Relaxation rate of a birth–death process with stimulated and spontaneous emission

A count n = 0, 1, 2, … rises by one at rate b(n) = 0.5(n + 1) (stimulated and spontaneous emission) and falls by one at rate d(n) = 4 min(n, 1) + max(n − 1, 0) (service + impatience). Bound the generator's gap Δ, with no cut-off on n.

Bounds are rounded outwards (lower ones down, upper ones up), and the constant B in Hardy's inequality is rounded up. Percentages come from the printed bounds.

For any observable f, the differences f(n+1) − f(n) decay under a tridiagonal matrix whose row n is −d(n), a(n) = b(n) + d(n+1), −b(n+1). Constants drop out, so its lowest level is Δ. A positive trial vector with successive ratios v(n) gives Chen's Barta-type bound Δ ≥ inf κ(n), κ = a(n) − d(n)/v(n−1) − b(n+1)v(n).
With v = 1, κ = 0.5 for n ≥ 1, and runs 3.5, 0.5, 0.5, 0.5, 0.5, 0.5, …. Its least value is at n = 1, so Δ ≥ 1/2.
With v = 5/3, κ = (2n + 31)/30 for n ≥ 1, and runs 17/6, 1.1, 7/6, 37/30, 1.3, 41/30, …. Its least value is at n = 1, so Δ ≥ 11/10.

From π(n+1)/π(n) = b(n)/d(n+1), the equilibrium π runs 0.86, 0.11, 0.022, 0.0054, …, with median 0. Hardy's inequality gives Δ ≥ 1/(4B), where B is the largest product of a tail's probability and the resistance Σ1/(πb) between it and the median. From the unrounded π, the largest is 0.0292 × 11.6 for n ≥ 2. So Δ ≥ 1/(4 × 0.339) ≥ 0.737.

To force κ ≥ x, take p(n) = b(n+1)v(n) from the pivots p(n) = a(n) − x − b(n)d(n)/p(n−1):
n | b | d | a | p at x = 1.62, rounded down | at 1.64, up
0 | 0.5 | 0 | 4.5 | 2.88 | 2.86
1 | 1 | 4 | 6 | 2.99 | 2.97
2 | 1.5 | 5 | 7.5 | 3.37 | 3.34
3 | 2 | 6 | 9 | 3.81 | 3.77
4 | 2.5 | 7 | 10.5 | 4.28 | 4.22
5 | 3 | 8 | 12 | 4.77 | 4.68
6 | 3.5 | 9 | 13.5 | 5.27 | 5.13
7 | 4 | 10 | 15 | 5.78 | 5.57
8 | 4.5 | 11 | 16.5 | 6.31 | 5.98
9 | 5 | 12 | 18 | 6.87 | 6.33
10 | 5.5 | 13 | 19.5 | 7.47 | 6.57
11 | 6 | 14 | 21 | 8.13 | 6.58
12 | 6.5 | 15 | 22.5 | – | 6.05
13 | 7 | 16 | 24 | – | 3.85
14 | 7.5 | 17 | 25.5 | – | −9.25
As p(11) ≥ (5/4)b(12), continue with v = 5/4. Then κ(12 + j) − 1.62 ≥ 0.075j + 0.13 ≥ 0, so Δ ≥ 1.62. The pivot −9.25 shows that a finite block has a level at or below 1.64, so Δ ≤ 1.64.

The same two tests, with x optimized:
pivots kept | tail v | Δ ≥ | Δ ≤ | width over the best upper bound | seconds
4 | 3/2 | 1.33 | 2.18 | 52% | 0.02
8 | 11/8 | 1.598 | 1.74 | 8.7% | 0.02
12 | 11/9 | 1.6262 | 1.650 | 1.5% | 0.02
15 | 7/6 | 1.62821 | 1.6343 | 0.37% | 0.02
19 | 9/8 | 1.62848 | 1.62933 | 0.052% | 0.02
23 | 10/9 | 1.62849 | 1.62861 | 0.0074% | 0.02
27 | 11/10 | 1.62850 | 1.62852 | 0.0012% | 0.02

So 1.62850 ≤ Δ ≤ 1.62852, a width of 0.0012% of the upper bound. Hardy reaches 45% of that bound, and v = 5/3 reaches 68%. The test function n has ⟨b⟩/Var n ≈ 0.589/0.259, about 1.40 times that bound (uncertified).